Moment hierarchy for the spin-1/2 Heisenberg model on the diamond-decorated diamond lattice, J = (1, 1)

Spins 1/2 sit on the infinite diamond lattice with every bond replaced by a bonded pair of sites, each joined to both its ends. Its 3D cell has ten sites (A1, A2, B1 to B8), and B1(0,−1,0) is B1 shifted by (0,−1,0) cells. Each cell's 20 bonds form two symmetry classes:
class 1, J₁ = 1: A1–B1, A1–B2, A1–B3, A1–B4, A1–B5, A1–B6, A1–B7, A1–B8, A2–B1(0,−1,0), A2–B2, A2–B3(−1,0,0), A2–B4, A2–B5(0,−1,0), A2–B6(−1,0,0), A2–B7(0,0,1), A2–B8(0,0,1) (making a connected net)
class 2, J₂ = 1: B1–B5, B2–B4, B3–B6, B7–B8 (making dimers)
H = Σ J Sᵢ·Sⱼ counts each bond once, with ħ = 1. Bound the ground-state energy per site, e.

Bounds and proved ranges are rounded outwards (lower ends down, upper ends up), and a tiny safety margin can shift even round values. Gaps and percentages come from the printed numbers.

Let c₁, c₂ be the means of ⟨S·S⟩ over each class. Then e = 1.6 c₁ + 0.4 c₂. Adding angular momenta shows 8c₁ ≥ −5/2 on an eight-arm star and 2c₁ + c₂ ≥ −3/4 on a triangle (A1, B1, B5). Multiplying by 0.1 and 0.4 and summing gives e ≥ −0.5500.

Any state bounds e from above. These repeat a unit along the given cell vectors, perhaps with commuting or disjoint gates on top, so that interval arithmetic can evaluate them on the infinite lattice.
optimized unit | repeated by | e ≤
ten unentangled spins | (1,0,0) (0,1,0) (0,0,1) | −0.3 + 10⁻⁶
ten spins with 20 commuting gates exp(−iθSᶻSᶻ), one a bond, in local axes | (1,0,0) (0,1,0) (0,0,1) | −0.3878
two 10-site clusters | (1,0,0) (1,−1,1) (0,1,1) | −0.3999
two 10-site clusters joined by four 4-site gates | (1,0,0) (0,1,2) (0,1,0) | −0.3999

The matrix ⟨P†Q⟩ over any list of operators is positive semidefinite in every state. A ground state averaged over symmetries keeps its energy, so entries can be equated under translations and 96 point operations, and many vanish or coincide by spin symmetries and time reversal. Optimizing over the remaining entries, or moments, is a semidefinite program, whose dual certificate is verified in interval arithmetic. Lists are centred on A1 and B1, with 1 included, and reach is the sum of an operator's sites' distances from the centre, in bonds. For example, with A1, B1, B2 as sites 0 to 2, the matrix's real part, summed over components, includes
P \ Q | S₀ | S₁ | S₂ | iS₀×S₁ | iS₀×S₂
S₀ | 3/4 | c₁ | c₁ | −c₁ | −c₁
S₁ | c₁ | 3/4 | ⟨S₁·S₂⟩ | c₁ | 0
S₂ | c₁ | ⟨S₁·S₂⟩ | 3/4 | 0 | c₁
iS₀×S₁ | −c₁ | c₁ | 0 | 3/8 − (1/2)c₁ | (1/2)⟨S₁·S₂⟩
iS₀×S₂ | −c₁ | 0 | c₁ | (1/2)⟨S₁·S₂⟩ | 3/8 − (1/2)c₁

rung | operators added (how many at each centre) | moments | e ≥ | relative gap to −0.3999 | uncertified c₁, c₂ | seconds
1 | Sᵢ to reach 1 (9+4) | 5 | −0.9001 | 125% | −0.75, 0.75 | <0.1
2 | Sᵢ to reach 4 (49+58) | 44 | −0.9001 | 125% | −0.75, 0.75 | <0.1
3 | Sᵢ·Sⱼ on bonds to reach 10 (188+125) | 219 | −0.5501 | 38% | −0.31, −0.12 | 0.7
4 | Sᵢ×Sⱼ on bonds to reach 8 (80+89) | 404 | −0.4687 | 17% | −0.23, −0.23 | 1
5 | rank-2 SᵢSⱼ on bonds to reach 10 (188+125) | 568 | −0.4668 | 17% | −0.26, −0.14 | 2
6 | products of spins two steps apart to reach 3 (84+75) | 993 | −0.4371 | 9.3% | −0.23, −0.19 | 5
7 | three-spin products to reach 4 (160+112) | 1224 | −0.4072 | 1.8% | −0.20, −0.23 | 7
8 | Sᵢ·Sⱼ on bonds to reach 12 (260+281); Sᵢ×Sⱼ on bonds to reach 10 (188+125); rank-2 SᵢSⱼ on bonds to reach 12 (260+281); products of spins two steps apart to reach 6 (408+381); three-spin products to reach 5 (160+232) | 3694 | −0.4065 | 1.7% | −0.20, −0.23 | 82
Rank 2 is the symmetric traceless part of the tensor product, and pairs two steps apart get all three products. Three-spin products live on connected triples, as Sᵢ(Sⱼ·Sₖ) and Sᵢ·(Sⱼ×Sₖ). The levels of a bond require −c₂ ≥ −0.25, but rungs 1 and 2 have −0.75 and −0.75. Rung 3 has 0.12.

Starting from rung 7's −0.4072, each group of operators is either dropped or extended by one shell, and the extensions' gains were used to choose rung 8:
operators | e ≥ if dropped | next reach (how many) | moments | e ≥ if extended
Sᵢ | −0.4135 | 5 (121+76) | 1392 | −0.4072
Sᵢ·Sⱼ on bonds | −0.4073 | 11 (260+233) | 1370 | −0.4072
Sᵢ×Sⱼ on bonds | −0.4130 | 9 (152+125) | 1224 | −0.4072
rank-2 SᵢSⱼ on bonds | −0.4072 | 11 (260+233) | 1656 | −0.4072
products of spins two steps apart | −0.4117 | 4 (228+165) | 1654 | −0.4066
three-spin products | −0.4371 | 5 (160+232) | 1725 | −0.4069
Dropping three-spin products costs most, 0.0299 or 410% of that rung's gap. Of the extensions that were run, that of products of spins two steps apart gains most, 0.0006 or 8.2% of that rung's gap. Adding Sᵢ·Sⱼ on bonds gained 0.35 at first, but only 0.0001 of that is lost by dropping them now.

Rung 8 raises the −0.5500 worked out above to −0.4065, with a separate certificate that isn't printed. So −0.4065 ≤ e ≤ −0.3999, which is 0.0999 to 0.1065 below the unentangled state's −0.3. Diagonalizing 20 sites with periods (1,0,0) (1,−1,1) (0,1,1) gives an uncertified −0.4000. Minimizing and maximizing a mean under rung 7 and e ≤ −0.3999 bounds it too.
symmetry-averaged mean | rung 8, uncertified | best trial state | proved range
c₁ | −0.197 | −0.125 | −0.282 to −0.124
c₂ | −0.228 | −0.500 | −0.501 to 0.127
S·S on A1–A2 (2 steps) | 0.135 | not run | −0.047 to 0.225
S·S on A1–B1(0,−1,0) (3 steps) | −0.082 | not run | −0.192 to 0.047
S·S on A1–A1(1,0,0) (4 steps) | 0.105 | not run | ≥ −0.129

At other values of J₂, rung 7 and a state with commuting gates, its repeating unit and angles chosen afresh for each row, give these bounds, beside the rung's uncertified means:
J₂ | e ≥ | e ≤ | relative gap | c₁ | c₂ | S·S on A1–A2
0.25 | −0.4687 | −0.4628 | 1.3% | −0.31 | 0.25 | 0.19
0.5 | −0.4437 | −0.4378 | 1.3% | −0.31 | 0.25 | 0.19
0.75 | −0.4187 | −0.4128 | 1.4% | −0.31 | 0.25 | 0.19
1.25 | −0.4501 | −0.4312 | 4.4% | −0.12 | −0.50 | 0.06
1.5 | −0.5001 | −0.4874 | 2.6% | −0.12 | −0.50 | 0.06
2 | −0.6001 | −0.5999 | 0.033% | −0.11 | −0.54 | 0.05